Building the Kantorovich potential of four electrons on 13 sites of a triangular lattice

A finite lattice model has four electrons, at most one per site. Along two unit vectors at 60°, the sites are A (0,0), B (1,0), C (2,0), D (3,0), E (0,1), F (1,1), G (2,1), H (3,1), J (0,2), K (1,2), L (2,2), M (3,2), P (0,3):

  A B C D
   E F G H
    J K L M
     P

The Coulomb pair energy 36/r is rounded to w = 36, 21, 18, 14, 12, 10, 10, 8 at squared distances r² = 1, 3, 4, 7, 9, 12, 13, 19. The mean occupations are ρ = A 0.9, B 0.5, C 0.3, D 0.2, E 0.5, F 0.3, G 0.2, H 0.1, J 0.3, K 0.2, L 0.2, M 0.1, P 0.2. A plan is a mixture of configurations (lists of occupied sites) with these means, and V is the least mean repulsion of any plan. No quantum state with these occupations has less.

The pair energies are
   B  C  D  E  F  G  H  J  K  L  M  P
A 36 18 12 36 21 14 10 18 14 10  8 12
B    36 18 36 36 21 14 21 18 14 10 14
C       36 21 36 36 21 18 21 18 14 14
D          14 21 36 36 14 18 21 18 12
E             36 18 12 36 21 14 10 18
F                36 18 36 36 21 14 21
G                   36 21 36 36 21 18
H                      14 21 36 36 14
J                         36 18 12 36
K                            36 18 36
L                               36 21
M                                  14

Given any potential u on the sites, call a configuration's repulsion minus its sum of u its net energy. If c is the lowest of the 715 net energies, averaging gives V ≥ c + Σ u_i ρ_i. Start from the potential of ρ less the one unit of charge nearest the site (its own first), rounded: u = A 64, B 80, C 64, D 45, E 80, F 82, G 62, H 41, J 63, K 60, L 44, M 32, P 44. The lowest is BEGP, with c = 125 − 80 − 80 − 62 − 44 = −141, so V ≥ −141 + 258.6 = 117.6.

If every lowest configuration has at most k electrons in a set S, but ρ(S) > k, raising u on S by δ gains δ(ρ(S) − k), until a fuller configuration ties. Each step scans many sets for an S with a large gain. It lists the configurations that are lowest, then one that ties with them soonest and its present net energy.
1. S = ACFHLM has ρ = 1.9 but gets none from BEGP. ACEK has 2 there, at 131 − 64 − 64 − 80 − 60 = −137, so δ = 4/2 = 2. Now u = (66, 80, 66, 45, 80, 84, 62, 43, 63, 60, 46, 34, 44), c = −141, V ≥ 121.4.
2. S = ABDEFJ has ρ = 2.7 but gets 2 from ACEK, ACEL, ACJL, ACJM, AFHP, BEGP, BEHK, BEKM. ABGJ has 3 there, at 131 − 66 − 80 − 62 − 63 = −140, so δ = 1. Now u = (67, 81, 66, 46, 81, 85, 62, 43, 64, 60, 46, 34, 44), c = −143, V ≥ 122.1.
3. S = ABEFJKLP has ρ = 3.1 but gets at most 3 from ABGJ, ACEK, ACEL, ACJL, ACJM, ADFP, AEFH, AFHP, BDEK, BEGP, BEHK, BEKM. ABFL has 4 there, at 138 − 67 − 81 − 85 − 46 = −141, so δ = 2. Now u = (69, 83, 66, 46, 83, 87, 62, 43, 66, 62, 48, 34, 46), c = −149, V ≥ 122.3.
4. S = ABCDHM has ρ = 2.1 but gets at most 2 from ABFL, ABGJ, ABJL, ACEK, ACEL, ACJL, ADFP, AEFH, AEFL, AFHP, BDEK, BEGP, BEHK, BEKM. ABFM has 3 there, at 125 − 69 − 83 − 87 − 34 = −148, so δ = 1. Now u = (70, 84, 67, 47, 83, 87, 62, 44, 66, 62, 48, 35, 46), c = −151, V ≥ 122.4.
5. S = ABEP has ρ = 2.1 but gets at most 2 from ABFL, ABFM, ABGJ, ABHJ, ABJL, ACEK, ACEL, ACJL, ADFP, AEFH, AFHP, BDEK, BEHK, BEKM. BEGP has 3 there, at 125 − 84 − 83 − 62 − 46 = −150, so δ = 1. Now u = (71, 85, 67, 47, 84, 87, 62, 44, 66, 62, 48, 35, 47), c = −153, V ≥ 122.5.

No set is short now, yet the lowest configurations still can't be mixed into ρ. Maximizing over all potentials at once, a linear program, gives u = (79, 89, 65, 49, 89, 86, 62, 43, 65, 62, 48, 35, 49), c = −164 and V ≥ 122.7. Its lowest configurations do yield a plan, which attains that bound:
probability | configuration | repulsion | sum of u
0.2 | ABGJ | 36 + 14 + 18 + 21 + 21 + 21 = 131 | 295
0.2 | ACEK | 18 + 36 + 14 + 21 + 21 + 21 = 131 | 295
0.1 | ABFM | 36 + 21 + 8 + 36 + 10 + 14 = 125 | 289
0.1 | ABJL | 36 + 18 + 10 + 21 + 14 + 18 = 117 | 281
0.1 | ACEL | 18 + 36 + 10 + 21 + 18 + 14 = 117 | 281
0.1 | ADFP | 12 + 21 + 12 + 21 + 12 + 21 = 99 | 263
0.1 | AEFH | 36 + 21 + 10 + 36 + 12 + 18 = 133 | 297
0.1 | BDEP | 18 + 36 + 14 + 14 + 12 + 18 = 112 | 276
Hence V = 0.2·131 + 0.2·131 + 0.1·125 + 0.1·117 + 0.1·117 + 0.1·99 + 0.1·133 + 0.1·112 = 122.7, which is 44.22 below the mean field, Σ_{i<j} w_ij ρ_i ρ_j = 166.92. Relative to that 44.22, the gap was 12% initially, 2.9% after step 1, 0.90% after step 3, 0.68% after step 4 and 0.45% after step 5.

Other starting points would have given:
trial potential | u, rounded | lowest | V ≥ | gap
zero | 0, 0, 0, 0, 0, 0, 0, 0, 0, 0, 0, 0, 0 | ADMP | 76 | 106%
the Hartree potential Σ_{j≠i} w_ij ρ_j | 67, 98, 89, 71, 98, 107, 91, 70, 89, 89, 70, 54, 68 | BEHK | 101 | 49%
the Fermi–Amaldi potential, 3/4 of Σ_{j≠i} w_ij ρ_j | 50, 73, 67, 53, 73, 80, 68, 53, 66, 67, 53, 41, 51 | BEHK, CEHP | 105.7 | 38%